Raising a lower bound with T1 and T2 operators, a few at a time: two C–H σ bonds and one lone pair of vinyl acetate

Vinyl acetate (C₄H₆O₂, SMILES C=COC(C)=O, with its heavy atoms numbered from the left). Bond lengths in Å: C5–H10, C5–H11 1.09. We keep 6 electrons in 5 localized RHF/6-31G* orbitals, and freeze the other 40. Filled in the mean field: 1 = σ(C5–H10), 2 = σ(C5–H11), 3 = p(O3). Empty: 4 = σ*(C5–H10), 5 = σ*(C5–H11).

Let a_p and b_p remove an up and a down electron from orbital p, and E_pq = a_p†a_q + b_p†b_q. Then H = Σ h_pq E_pq + ½ Σ (pq|rs) (E_pq E_rs − δ_qr E_ps) is defined by these rounded integrals, with h_pq = h_qp and (pq|rs) = (qp|rs) = (rs|pq). Any others are set to zero. That can drop small repulsion integrals, apart from their mean field, which we add to h. With that and the rounding, this H is only a model of the active space. Energies are in millihartree.
h11 = −2600, h22 = −2600, h33 = −2140, h44 = −1716, h55 = −1716, h12 = −141, h13 = −7, h14 = −191, h15 = −59, h23 = 7, h24 = −59, h25 = −191, h34 = −2, h35 = 2, h45 = −31
(11|11) = 685, (11|22) = 409, (11|33) = 212, (11|44) = 632, (11|55) = 415, (22|22) = 685, (22|33) = 212, (22|44) = 415, (22|55) = 632, (33|33) = 708, (33|44) = 206, (33|55) = 206, (44|44) = 635, (44|55) = 421, (55|55) = 635
(12|12) = 18, (14|14) = 155, (15|15) = 20, (24|24) = 20, (25|25) = 155, (45|45) = 20
(11|12) = 22, (11|13) = −8, (11|14) = −3, (11|15) = 13, (11|23) = 2, (11|24) = 26, (11|25) = 94, (11|34) = 2, (11|45) = 8, (22|12) = 22, (22|13) = −2, (22|14) = 94, (22|15) = 26, (22|23) = 8, (22|24) = 13, (22|25) = −3, (22|35) = −2, (22|45) = 8, (33|14) = 11, (33|25) = 11, (33|34) = −2, (33|35) = 2, (44|12) = 15, (44|13) = −8, (44|14) = −16, (44|15) = 8, (44|23) = 2, (44|24) = 19, (44|25) = 99, (44|34) = 2, (44|45) = 2, (55|12) = 15, (55|13) = −2, (55|14) = 99, (55|15) = 19, (55|23) = 8, (55|24) = 8, (55|25) = −16, (55|35) = −2, (55|45) = 2
(12|14) = 6, (12|15) = 16, (12|24) = 16, (12|25) = 6, (12|45) = 15, (14|15) = 3, (14|24) = −2, (14|25) = 40, (14|34) = −4, (14|45) = −3, (15|24) = 15, (15|25) = −2, (15|45) = 17, (24|25) = 3, (24|45) = 17, (25|35) = 4, (25|45) = −3

E₀ is the lowest energy of this finite-basis H for 6 electrons with total spin 0. ⟨H⟩ is linear in the moments γ_pq = ⟨E_pq⟩ and Γ(pq|rs) = ⟨E_pq E_rs⟩ − δ_qr γ_ps, the spin-free one- and two-electron reduced density matrices (RDMs). As H is real, we can take the state to be real, with γ_pq = γ_qp and Γ(pq|rs) = Γ(rs|pq) = Γ(qp|sr). Minimizing ⟨H⟩ over all values of the moments that meet a chosen set of necessary conditions is a semidefinite program, and gives a lower bound (the variational 2-RDM method, or bootstrap).

Our operators are the excitations E_pq, the triplet excitations M_pq = √6 b_p†a_q, the singlet pairs S_pq = b_q a_p + b_p a_q, the triplet pairs T_pq = √6 a_q a_p, the hole pairs S† and T†, and c_p = √2 a_p and c†. The square roots only clear fractions. Averaging a state over all directions of its spin leaves γ and Γ unchanged, so we always do so, for trial states too. Then γ and Γ determine the averages of our operators' products, through ⟨a_p†a_q⟩ = γ_pq/2, ⟨a_p†b_r†b_s a_q⟩ = [2Γ(pq|rs) + Γ(ps|rq)]/6 and ⟨a_p†a_r†a_s a_q⟩ = [Γ(pq|rs) − Γ(ps|rq)]/6, and the same with a and b exchanged.

The N-representability conditions that we impose are:
- Sum rules, two for the number of electrons and one for the total spin: Σ γ_pp = 6, Σ_r Γ(pq|rr) = 5γ_pq and Σ_r Γ(pr|rq) = −γ_pq.
- The square O†O has ⟨O†O⟩ ≥ 0 for every real combination O of the operators in a chosen basis, so that their moment matrix ⟨A†B⟩ is positive semidefinite. It has a block for each type of operator, and the constant 1 counts as type E. Complete blocks give the P (S, T), Q (S†, T†) and G (E, M) conditions.

For a cubic operator O, the three-body terms cancel in the anticommutator {O†, O} = O†O + OO†, which we take as its square. So ⟨{O†, O}⟩ ≥ 0 is one more condition on the same moments (Erdahl). Cubic operators in the basis get blocks of their own, with entries ⟨{A†, B}⟩. The blocks Ec and Ma hold the products E_pq c_r (spin 1/2) and M_pq a_r (spin 3/2), and if complete they give the T2 condition. Sc and Ta hold S_pq c_r (spin 1/2) and T_pq a_r (spin 3/2), and give T1. Not all are independent, as S_pq c_r + S_qr c_p + S_rp c_q = 0.

This H is small enough to diagonalize, so we do that first. To make a trial state, we take the main kets of the exact lowest state, and optimize and round their amplitudes. This trial state, which we don't normalize, gives an upper bound. In its kets, pq creates the singlet pair a_p†b_q† + a_q†b_p†, and pp creates a_p†b_p†.
ψ = 1000|11 22 33⟩ − 89|11 33 55⟩ − 89|22 33 44⟩ + 12|12 33 45⟩ + 9|33 44 55⟩ − 8|11 33 44⟩ − 8|14 25 33⟩ − 8|22 33 55⟩ − 6|12 33 44⟩ − 6|12 33 55⟩ + 3|11 23 55⟩ − 3|13 22 44⟩
Its energy is U ≈ −9336.434, and its correlation energy, counted from its first ket, is 30. The orbitals hold 1.98, 1.98, 2.00, 0.02 and 0.02 electrons. By the gap we mean U minus the lower bound, and by a gain or loss a rise or fall of the lower bound. We also use E₀ to judge our progress and decide when to stop.

We start with every linear and quadratic operator in the basis. The bound is then −9337.482.

At each step we look for single operators or small groups that would rule out the current minimizer, and shortlist them, mainly by cheap estimates that use ψ. We try each candidate by solving again, and keep the one that raises the bound most per operator. Those that we show or work through are picked afterwards: the winner, and a sample that favours large gains and violations. Choices are made before rounding, and ties or very near ties are broken arbitrarily. Gains, losses and computed bounds follow from the rounded gaps, so a very small gain or loss shows as zero. Moments, matrix entries, weights and other diagnostics are each rounded from unrounded values, so they can disagree in the last digits, or show as zero when small. Numbers are computed in floating point unless they are called proved. Proved bounds are rounded outwards, and the windows between them come from the printed numbers, as do percentages. By the minimizer we mean the optimal moments, taken near their analytic centre if they aren't unique.

The dual solution is a certificate: it writes ⟨H⟩ as the bound plus nonnegative terms, such as weighted squares. A term's slack is its value in ψ, so the slacks add up to the gap and show where the bound, or ψ, falls short. In a tight certificate, an operator's square can therefore have a large weight only if the operator nearly annihilates ψ. A certificate's split into squares isn't unique, so squares that we quote in different places can come from different splits. If a square averages to −v at the minimizer, forcing it up to zero should raise the bound by about kv²/2, where k is its stiffness. A new operator often gains more than that, since it allows other squares too. One extra solve gives the stiffness of every square: 1/k = gᵀ(∇²Φ)⁻¹g, where g is the gradient of that average with respect to the independent moments, and Φ = −μ Σ log det is the interior-point solver's barrier, summed over the blocks and scalar inequalities, at the central path's point with μ = gap/200.

Step 1. The gap is 1.048. We try 23 candidates, and show 10.
Terms with most slack, taking at most one from each block: the square of E11 − E22 + 0.98 E44 − 0.98 E55 + … with weight 56 has 0.46; the square of M44 − M55 + 0.94 M11 − 0.94 M22 + … with weight 13 has 0.17.
The off-diagonal moments that lower the minimizer's energy most, relative to ψ, are Γ(14|14) = −0.183 (−0.177 in ψ; coefficient 155 in ⟨H⟩, counting every term with this moment), Γ(25|25) = −0.183 (−0.177 in ψ; coefficient 155 in ⟨H⟩), Γ(11|25) = −0.0030 (0.0000 in ψ; coefficient 188 in ⟨H⟩) and Γ(14|22) = −0.0030 (0.0000 in ψ; coefficient 188 in ⟨H⟩).
add | lowest eigenvector of the enlarged matrix | eigenvalue −v | eigenvector's square in ψ | k | kv²/2 | gain
E21c1, E45c1, E54c1 | 0.9 E54c1 + 0.3 E21c1 − 0.1 E45c1 | −0.0036 | 0.00056 | 98000 | 0.64 | 0.503
E24c1 | E24c1 | −0.00076 | 0.00071 | 130000 | 0.038 | 0.029
E42c5 | E42c5 | −0.00070 | 0.00088 | 130000 | 0.032 | 0.023
M11a4, M12a5, M21a5 | 0.7 M12a5 − 0.7 M11a4 + 0.2 M21a5 | −0.0042 | 0.00050 | 160000 | 1.4 | 0.753
M12a4, M22a5 | M22a5 − 0.2 M12a4 | −0.0021 | 0.00051 | 120000 | 0.26 | 0.251
M41a5, M51a4, M52a5 | 0.7 M52a5 − 0.7 M51a4 − 0.2 M41a5 | −0.0043 | 0.00039 | 150000 | 1.4 | 0.795
S11c4, S12c5, S22c4 | 0.7 S11c4 − 0.7 S12c5 − 0.2 S22c4 | −0.0054 | 0.00056 | 55000 | 0.80 | 0.561
S15c4 | S15c4 | −0.00082 | 0.000063 | 120000 | 0.040 | 0.022
S24c5 | S24c5 | −0.00082 | 0.000063 | 120000 | 0.040 | 0.022
S44c2, S45c1, S55c2 | 0.7 S55c2 − 0.7 S45c1 − 0.2 S44c2 | −0.0054 | 0.00044 | 48000 | 0.70 | 0.594
We keep M41a5, M51a4 and M52a5. Since M41a5 takes an electron from the nearly empty σ*(C5–H11), and its adjoint puts an electron into the nearly full σ(C5–H10), both nearly annihilate ψ, and its square averages to only 0.094 there. The new certificate has M41a5 in the square of M52a5 − 0.71 M51a4 − 0.22 M41a5, with weight 175, and its cross terms with M41a5 supply 76 of the coefficient 80 of Γ(14|52) in ⟨H⟩.

Step 2. The gap is 0.253. We try 29 candidates, and show 7.
The minimizer has γ44 = 0.0177 (0.0172 in ψ). For A = S11c4 and B = S25c1,
⟨{A†, A}⟩ = 8 − 8γ11 − 4γ44 + 4Γ(11|11) + 4Γ(11|44) = −0.0001
⟨{A†, B}⟩ = −2Γ(12|45) − 2Γ(15|42) = 0.0027, ⟨{B†, B}⟩ = 4 − 2γ11 − 2γ22 − 2γ55 + Γ(11|22) + Γ(11|55) + 2Γ(22|55) + 2Γ(25|52) = 0.003
So O = A − 0.5B has ⟨{O†, O}⟩ = −0.0021, against 0.00006 in ψ.
Adding S11c4 and S25c1 would give the enlarged matrix the lowest eigenvalue −0.0016, whose eigenvector's square has stiffness 20000, which suggests a gain of 0.026. They gain 0.023, and separately they gain 0.000 and 0.000.
Other candidates:
add | eigenvector | −v | in ψ | k | kv²/2 | gain
M12a5, M22a4 | 0.9 M12a5 − 0.4 M22a4 − 0.2 M52a5 − 0.03 M51a4 + … | −0.0012 | 0.00007 | 33000 | 0.024 | 0.041
M14a5 | M51a4 + 0.1 M41a5 − 0.03 M52a5 − 0.005 M14a5 | −0.000059 | 0.00046 | 570000 | 0.001 | 0.003
M42a4 | 0.8 M42a4 − 0.5 M51a4 − 0.3 M52a5 + 0.2 M41a5 | −0.0012 | 0.00030 | 16000 | 0.012 | 0.017
M53a4 | M51a4 + 0.07 M41a5 − 0.04 M53a4 + 0.03 M52a5 | −0.00010 | 0.00040 | 1500000 | 0.008 | 0.010
S11c4, S12c5 | 0.9 S11c4 + 0.4 S12c5 | −0.0011 | 0.00012 | 59000 | 0.036 | 0.033
S24c5 | S24c5 | −0.00032 | 0.000063 | 31000 | 0.002 | 0.003
We keep M12a5 and M22a4.

Step 3. The gap is 0.212. We try 31 candidates, and show 11.
Slack in each block or other part of the certificate, leaving out any that rounds to zero: E 0.102, M 0.011, S 0.012, S† 0.013, T† 0.029, Ma 0.045.
Terms with most slack: the square of E25 − 0.97 E14 + 0.31 E44 + 0.3 E11 + … with weight 227 has 0.07; the square of M52a5 − 0.95 M51a4 + 0.5 M12a5 − 0.24 M41a5 + … with weight 104 has 0.038; the square of T25† + 0.88 T14† + 0.09 T15† + 0.08 T24† + … with weight 118 has 0.028.
(a) The minimizer has γ44 = 0.0176 (0.0172 in ψ) and γ55 = 0.0176 (0.0172 in ψ). For A = S24c5 and B = S44c1,
⟨{A†, A}⟩ = 4 − 2γ22 − 2γ44 − 2γ55 + 2Γ(22|44) + Γ(22|55) + 2Γ(24|42) + Γ(44|55) = −0.00036
⟨{A†, B}⟩ = 2Γ(15|42) = 0.0007, ⟨{B†, B}⟩ = 8 − 4γ11 − 8γ44 + 4Γ(11|44) + 4Γ(44|44) = 0.002
So O = A − 0.3B has ⟨{O†, O}⟩ = −0.00060, against 0.000060 in ψ.
Adding S24c5 and S44c1 would give eigenvalue −0.00060 and stiffness 58000, so we expect 0.010. They gain 0.013, and separately they gain 0.003 and 0.000.
(b) The minimizer has Γ(11|55) = 0.03278 (0.03255 in ψ). For A = M12a5 and B = M21a5,
⟨{A†, A}⟩ = 3γ11 − 2Γ(11|22) − 2Γ(11|55) − Γ(12|21) − Γ(15|51) + Γ(22|55) − Γ(25|52) = 0.00033
⟨{A†, B}⟩ = −3Γ(12|12) = −0.0073, ⟨{B†, B}⟩ = 3γ22 − 2Γ(11|22) + Γ(11|55) − Γ(12|21) − Γ(15|51) − 2Γ(22|55) − Γ(25|52) = 0.094
So O = A + 0.08B has ⟨{O†, O}⟩ = −0.00024, against 0.000010 in ψ.
Adding M21a5 would give eigenvalue −0.00066 and stiffness 26000, so we expect 0.006. It gains 0.007.
(c) The minimizer has Γ(44|44) = 0.0164 (0.0160 in ψ) and Γ(15|42) = 0.00036 (0.00013 in ψ; coefficient 30 in ⟨H⟩). For A = M44a5, B = M21a4, C = M11a2 and D = M12a4,
⟨{A†, A}⟩ = 3γ44 − 3Γ(44|44) − Γ(44|55) − 2Γ(45|54) = 0.00016
⟨{A†, B}⟩ = Γ(12|45) + 2Γ(15|42) = −0.00012, ⟨{B†, B}⟩ = 3γ22 − 2Γ(11|22) + Γ(11|44) − Γ(12|21) − Γ(14|41) − 2Γ(22|44) − Γ(24|42) = 0.0009
⟨{A†, C}⟩ = 0, ⟨{B†, C}⟩ = −3Γ(12|42) = 0.0009, ⟨{C†, C}⟩ = 3γ11 − 3Γ(11|11) − Γ(11|22) − 2Γ(12|21) = 0.0008
⟨{A†, D}⟩ = Γ(12|54) + 2Γ(14|52) = 0.0073, ⟨{B†, D}⟩ = −3Γ(12|12) = −0.0073, ⟨{C†, D}⟩ = 3Γ(11|14) + Γ(12|24) − Γ(14|22) = −0.001, ⟨{D†, D}⟩ = 3γ11 − 2Γ(11|22) − 2Γ(11|44) − Γ(12|21) − Γ(14|41) + Γ(22|44) − Γ(24|42) = 0.094
So O = A − 0.7B + 0.3C − 0.1D has ⟨{O†, O}⟩ = −0.0010, against 0.00033 in ψ.
Adding M11a2, M12a4, M21a4 and M44a5 would give eigenvalue −0.0013 and stiffness 28000, so we expect 0.024. They gain 0.059.
Gains from other candidates: M11a2 and M21a4 → 0.021; M21a4 → 0.008; M22a5, M42a4 and M44a5 → 0.043; M24a5 → 0.008; M42a4 → 0.009; M51a5 → 0.003; M53a4 → 0.007; S24c5 → 0.003.
We keep M11a2, M12a4, M21a4 and M44a5. Since M12a4 puts an electron into the nearly full σ(C5–H10), and its adjoint puts an electron into the nearly full σ(C5–H11), both nearly annihilate ψ, and its square averages to only 0.094 there. The new certificate has M12a4 in the square of M44a5 − 0.68 M52a5 + 0.66 M11a2 − 0.45 M12a5 − 0.09 M12a4 + …, with weight 71, and its cross terms with M12a4 supply 5.8 of the coefficient 16 of Γ(22|45) in ⟨H⟩.

Step 4. The gap is 0.153. We try 34 candidates, and show 13.
Slack by part: E 0.074, M 0.009, S 0.011, S† 0.011, T† 0.022, Ma 0.026.
Terms with most slack: the square of E14 + 0.28 E55 + 0.27 E22 − 0.27 E25 + … with weight 200 has 0.037; the square of T14† + 0.93 T25† + 0.09 T24† + 0.09 T15† + … with weight 89 has 0.022.
(a) The minimizer has Γ(44|55) = 0.0021 (0.0015 in ψ) and Γ(11|55) = 0.03284 (0.03255 in ψ). For A = M51a4, B = M52a5 and C = M24a5,
⟨{A†, A}⟩ = 3γ55 + Γ(11|44) − 2Γ(11|55) − Γ(14|41) − Γ(15|51) − 2Γ(44|55) − Γ(45|54) = 0.00071
⟨{A†, B}⟩ = Γ(12|45) − Γ(15|42) = −0.00113, ⟨{B†, B}⟩ = 3γ55 − Γ(22|55) − 2Γ(25|52) − 3Γ(55|55) = 0.00220
⟨{A†, C}⟩ = 3Γ(15|25) = 0.034, ⟨{B†, C}⟩ = −3Γ(24|25) = 0.008, ⟨{C†, C}⟩ = 3γ22 − 2Γ(22|44) − 2Γ(22|55) − Γ(24|42) − Γ(25|52) + Γ(44|55) − Γ(45|54) = 5.90
So O = A + 0.5B − 0.006C has ⟨{O†, O}⟩ = −0.00011, against 0.00032 in ψ.
Adding M24a5 would give eigenvalue −0.00024 and stiffness 300000, so we expect 0.009. It gains 0.010.
(b) The minimizer has Γ(12|54) = −0.0121 (−0.0112 in ψ; coefficient 30 in ⟨H⟩) and Γ(12|52) = −0.0005 (0.0000 in ψ; coefficient 12 in ⟨H⟩). For A = M22a4, B = M52a5, C = M21a5 and D = M41a5,
⟨{A†, A}⟩ = 3γ22 − 3Γ(22|22) − Γ(22|44) − 2Γ(24|42) = 0.00491
⟨{A†, B}⟩ = −Γ(24|55) − 2Γ(25|54) = −0.00004, ⟨{B†, B}⟩ = 3γ55 − Γ(22|55) − 2Γ(25|52) − 3Γ(55|55) = 0.00220
⟨{A†, C}⟩ = Γ(12|54) − Γ(14|52) = −0.02178, ⟨{B†, C}⟩ = −3Γ(12|52) = 0.00154, ⟨{C†, C}⟩ = 3γ22 − 2Γ(11|22) + Γ(11|55) − Γ(12|21) − Γ(15|51) − 2Γ(22|55) − Γ(25|52) = 0.0945
⟨{A†, D}⟩ = 0, ⟨{B†, D}⟩ = −2Γ(12|54) − Γ(14|52) = 0.0144, ⟨{C†, D}⟩ = 3γ24 − 2Γ(11|24) − Γ(12|41) − 2Γ(24|55) − Γ(25|54) = 0.0002, ⟨{D†, D}⟩ = 3γ44 − 2Γ(11|44) + Γ(11|55) − Γ(14|41) − Γ(15|51) − 2Γ(44|55) − Γ(45|54) = 0.094
So O = A − 0.9B + 0.24C + 0.1D has ⟨{O†, O}⟩ = −0.00055, against 0.00055 in ψ.
Adding M21a5 would give eigenvalue −0.00039 and stiffness 36000, so we expect 0.003. It gains 0.003.
Gains from other candidates: M11a5 → 0.004; M21a2 → 0.001; M21a5 and M54a5 → 0.010; M22a5 → 0.003; M32a3 → 0.008; M41a2 → 0.007; M42a4 → 0.008; M42a4 and M54a5 → 0.017; M52a4 → 0.002; M54a5 → 0.005; S25c4 and S55c1 → 0.006.
We keep M24a5, which takes two electrons from σ*(C5–H10) and σ*(C5–H11) and puts one into σ(C5–H11).

Step 5. The gap is 0.143. We try 31 candidates, and show 10.
The minimizer has γ45 = −0.0002 (−0.0008 in ψ; coefficient −62 in ⟨H⟩). For A = M44a5, B = M54a5, C = M12a5 and D = M12a4,
⟨{A†, A}⟩ = 3γ44 − 3Γ(44|44) − Γ(44|55) − 2Γ(45|54) = 0.000621
⟨{A†, B}⟩ = 3γ45 − 3Γ(44|45) − 3Γ(45|55) = 0.000068, ⟨{B†, B}⟩ = 3γ55 − Γ(44|55) − 2Γ(45|54) − 3Γ(55|55) = 0.000552
⟨{A†, C}⟩ = −Γ(12|44) − 2Γ(14|42) = 0.000015, ⟨{B†, C}⟩ = −Γ(12|45) − 2Γ(15|42) = 0.000592, ⟨{C†, C}⟩ = 3γ11 − 2Γ(11|22) − 2Γ(11|55) − Γ(12|21) − Γ(15|51) + Γ(22|55) − Γ(25|52) = 0.00061
⟨{A†, D}⟩ = Γ(12|54) + 2Γ(14|52) = 0.00756, ⟨{B†, D}⟩ = Γ(12|55) + 2Γ(15|52) = −0.00001, ⟨{C†, D}⟩ = −2Γ(11|45) − Γ(14|51) + Γ(22|45) − Γ(24|52) = 0.00028, ⟨{D†, D}⟩ = 3γ11 − 2Γ(11|22) − 2Γ(11|44) − Γ(12|21) − Γ(14|41) + Γ(22|44) − Γ(24|42) = 0.0944
So O = A − B + 0.9C − 0.1D has ⟨{O†, O}⟩ = −0.00013, against 0.000018 in ψ.
Adding M54a5 would give eigenvalue −0.000086 and stiffness 180000, so we expect 0.001. It gains 0.002.
Other candidates:
add | eigenvector | −v | in ψ | k | kv²/2 | gain
M11a4 | 0.5 M52a5 + 0.5 M44a5 − 0.5 M11a4 − 0.3 M22a4 + … | −0.000048 | 0.000043 | 240000 | <0.001 | 0.001
M21a2 | 0.6 M21a2 − 0.5 M12a5 + 0.5 M21a4 − 0.4 M51a4 + … | −0.00038 | 0.000094 | 26000 | 0.002 | 0.010
M22a5 | 0.6 M52a5 + 0.5 M44a5 + 0.4 M22a5 − 0.3 M12a5 + … | −0.000049 | 0.000093 | 780000 | 0.001 | 0.004
M42a4 | 0.9 M42a4 − 0.3 M52a5 + 0.3 M41a5 + 0.2 M11a2 + … | −0.00018 | 0.000046 | 180000 | 0.003 | 0.010
M42a5 | 0.5 M51a4 − 0.5 M12a5 + 0.5 M42a5 − 0.4 M44a5 + … | −0.00021 | 0.00017 | 140000 | 0.003 | 0.012
M51a5 | 0.8 M51a4 + 0.4 M52a5 + 0.3 M51a5 + 0.3 M12a5 + … | −0.00024 | 0.000078 | 180000 | 0.005 | 0.012
M52a4 | 0.9 M51a4 + 0.4 M52a5 − 0.07 M52a4 − 0.07 M12a5 + … | −0.00023 | 0.000082 | 670000 | 0.018 | 0.021
S25c4, S45c2, S55c1 | 0.8 S25c4 − 0.6 S45c2 − 0.2 S55c1 | −0.00023 | 0.000041 | 250000 | 0.007 | 0.009
S25c4, S55c1 | S25c4 − 0.2 S55c1 | −0.00015 | 0.000020 | 610000 | 0.007 | 0.007
We keep M52a4, which takes two electrons from σ(C5–H11) and σ*(C5–H10) and puts one into σ*(C5–H11).

Step 6. The gap is 0.122. We try 32 candidates, and show 8.
add | eigenvector | −v | in ψ | k | kv²/2 | gain
M21a2 | 0.7 M21a2 + 0.5 M21a4 − 0.4 M12a5 + 0.2 M22a4 + … | −0.00058 | 0.000048 | 18000 | 0.003 | 0.005
M31a2 | 0.8 M52a5 − 0.5 M51a4 + 0.2 M31a2 + 0.1 M11a2 + … | −0.000044 | 0.000064 | 450000 | <0.001 | 0.002
M32a3 | 0.8 M52a5 − 0.4 M11a2 + 0.4 M32a3 − 0.2 M12a5 + … | −0.000079 | 0.000014 | 2000000 | 0.006 | 0.013
M41a4 | 0.7 M41a4 − 0.6 M21a4 − 0.3 M44a5 − 0.09 M52a4 + … | −0.00042 | 0.000012 | 19000 | 0.002 | 0.003
M51a5 | 0.7 M51a5 + 0.5 M12a5 + 0.4 M44a5 − 0.2 M22a4 + … | −0.00041 | 0.000036 | 31000 | 0.003 | 0.004
M53a4 | M51a4 − 0.08 M21a4 + 0.08 M41a5 − 0.05 M53a4 + … | −0.00014 | 0.000035 | 1700000 | 0.017 | 0.022
S25c4, S55c1 | S25c4 − 0.2 S55c1 | −0.000086 | 0.000019 | 680000 | 0.003 | 0.004
S45c2, S55c1 | S45c2 + 0.2 S55c1 | −0.00012 | 0.000025 | 390000 | 0.003 | 0.003
We keep M53a4, which takes two electrons from p(O3) and σ*(C5–H10) and puts one into σ*(C5–H11).

Step 7. The gap is 0.100. We try 35 candidates, and show 7.
Slack by part: E 0.068, M 0.012, S 0.003, S† 0.006, Ma 0.011.
Terms with most slack: the square of E14 + 0.6 E25 + 0.26 E55 − 0.54 + … with weight 338 has 0.036; the square of M14 + 0.23 M25 − 0.09 M41 + 0.07 M11 + … with weight 87 has 0.007.
(a) The minimizer has γ55 = 0.01749 (0.01723 in ψ). For A = S25c4 and B = S55c1,
⟨{A†, A}⟩ = 4 − 2γ22 − 2γ44 − 2γ55 + Γ(22|44) + 2Γ(22|55) + 2Γ(25|52) + Γ(44|55) = 0.00297
⟨{A†, B}⟩ = 2Γ(14|52) = 0.01961, ⟨{B†, B}⟩ = 8 − 4γ11 − 8γ55 + 4Γ(11|55) + 4Γ(55|55) = 0.1262
So O = A − 0.16B has ⟨{O†, O}⟩ = −0.000074, against 0.000021 in ψ.
Adding S25c4 and S55c1 would give eigenvalue −0.000076 and stiffness 690000, so we expect 0.002. They gain 0.002, though neither helps alone.
(b) The minimizer has Γ(55|55) = 0.01631 (0.01603 in ψ) and Γ(33|55) = 0.0349 (0.0344 in ψ). For A = M52a5, B = M32a3, C = M51a4 and D = M41a5,
⟨{A†, A}⟩ = 3γ55 − Γ(22|55) − 2Γ(25|52) − 3Γ(55|55) = 0.001735
⟨{A†, B}⟩ = −Γ(33|55) − 2Γ(35|53) = −0.000122, ⟨{B†, B}⟩ = 3γ33 − Γ(22|33) − 2Γ(23|32) − 3Γ(33|33) = 0.00023
⟨{A†, C}⟩ = Γ(12|45) − Γ(15|42) = −0.001094, ⟨{B†, C}⟩ = 0, ⟨{C†, C}⟩ = 3γ55 + Γ(11|44) − 2Γ(11|55) − Γ(14|41) − Γ(15|51) − 2Γ(44|55) − Γ(45|54) = 0.00122
⟨{A†, D}⟩ = −2Γ(12|54) − Γ(14|52) = 0.01266, ⟨{B†, D}⟩ = 0, ⟨{C†, D}⟩ = −3Γ(45|45) = −0.00902, ⟨{D†, D}⟩ = 3γ44 − 2Γ(11|44) + Γ(11|55) − Γ(14|41) − Γ(15|51) − 2Γ(44|55) − Γ(45|54) = 0.0946
So O = A + 0.4B − 0.3C − 0.16D has ⟨{O†, O}⟩ = −0.000055, against 0.000026 in ψ.
Adding M32a3 would give eigenvalue −0.000067 and stiffness 1400000, so we expect 0.003. It gains 0.008.
Gains from other candidates: M12a3 → 0.003; M21a2 → 0.004; M22a5 → 0.003; M41a2 → 0.002; M41a4 → 0.004.
We keep M32a3, which takes two electrons from σ(C5–H11) and p(O3) and puts one into p(O3).

Step 8. The gap is 0.092. We try 34 candidates, and show 7.
add | eigenvector | −v | in ψ | k | kv²/2 | gain
M21a2 | 0.7 M21a2 + 0.6 M21a4 − 0.2 M12a5 + 0.1 M22a4 + … | −0.00038 | 0.000049 | 23000 | 0.002 | 0.005
M21a5 | 0.6 M12a5 − 0.5 M51a4 + 0.3 M22a4 + 0.1 M21a5 + … | −0.00015 | 0.000069 | 130000 | 0.001 | 0.006
M41a4 | 0.7 M21a4 − 0.6 M41a4 + 0.3 M44a5 + 0.2 M11a2 + … | −0.00025 | 0.000020 | 27000 | 0.001 | 0.003
M42a5 | 0.6 M42a5 − 0.5 M12a5 − 0.5 M44a5 − 0.3 M11a2 + … | −0.00022 | 0.00017 | 58000 | 0.001 | 0.005
M51a5 | 0.7 M51a5 + 0.5 M44a5 − 0.3 M21a4 + 0.2 M12a5 + … | −0.00021 | 0.000023 | 82000 | 0.002 | 0.003
S15c2, S24c5 | 0.8 S24c5 − 0.6 S15c2 | −0.00015 | 0.00012 | 390000 | 0.004 | 0.004
S15c2, S45c2, S55c1 | 0.8 S45c2 + 0.6 S15c2 + 0.1 S55c1 | −0.00026 | 0.00011 | 76000 | 0.003 | 0.003
We keep M21a5, which takes two electrons from σ(C5–H10) and σ*(C5–H11) and puts one into σ(C5–H11).

With 14 operators added, the bound is −9336.520 and the gap is 0.086. We stop here, because little is left to gain in this way.

To judge what completing one block would gain, we can add up kv²/2 over the negative eigenvectors that it would have at the last minimizer:
block | lowest eigenvalue | Σ kv²/2 | gain
Ec | −0.00074 | 0.071 | 0.064
Ma | −0.00068 | 0.023 | 0.041
Sc | −0.00071 | 0.024 | 0.040
Ta | 0 | 0 | 0.000
Completing every cubic block would leave a gap of 0.022.

To see which of the first 7 choices still matter, we take each out of the final basis in turn:
operators | gain when added | loss if removed now
M41a5, M51a4, M52a5 | 0.795 | 0.197
M12a5, M22a4 | 0.041 | 0.012
M11a2, M12a4, M21a4, M44a5 | 0.059 | 0.057
M24a5 | 0.010 | 0.051
M52a4 | 0.021 | 0.037
M53a4 | 0.022 | 0.018
M32a3 | 0.008 | 0.010

The sum-of-squares certificate for the conditions that we chose, rounded to rational numbers and verified in exact arithmetic, proves E₀ ≥ −9336.521. These are some of its main squares:
weight | operator | slack
475 | E25 + 0.17 E14 + 0.11 E22 − 0.23 + … | 0.032
158 | S44 + 0.15 S55 + 0.09 S11 − 0.06 S45 + … | 0.004
85 | M14 + 0.33 M25 − 0.09 M41 + 0.08 M31 + … | 0.007
326 | M52a5 − 0.3 M11a2 + 0.25 M32a3 − 0.16 M41a5 + … | 0.005
180 | M51a4 − 0.32 M21a4 − 0.22 M12a5 − 0.18 M11a2 + … | 0.003
114 | M11a2 + 0.76 M44a5 − 0.56 M32a3 − 0.14 M21a4 + … | 0.003
To see why S44 and S11 go together, note that S44|22 33 44⟩ = S11|11 22 33⟩. These kets have amplitudes −89 and 1000 in ψ, so they cancel in S44 + 0.089 S11. Its square averages to 0.00061 in ψ, against 0.032 for S44 alone.
Note that M14|22 33 44⟩ = −M41|11 22 33⟩. These kets have amplitudes −89 and 1000 in ψ, so they cancel in M14 − 0.089 M41. Its square averages to 0.0011 in ψ, against 0.048 for M14 alone.

With the trial state, we have proved −9336.521 ≤ E₀ ≤ −9336.433, a window of 0.088, or 0.29% of ψ's correlation energy. Our earlier diagonalization gave E₀ ≈ −9336.456, so the lower bound is off by 0.065 and the upper by 0.023.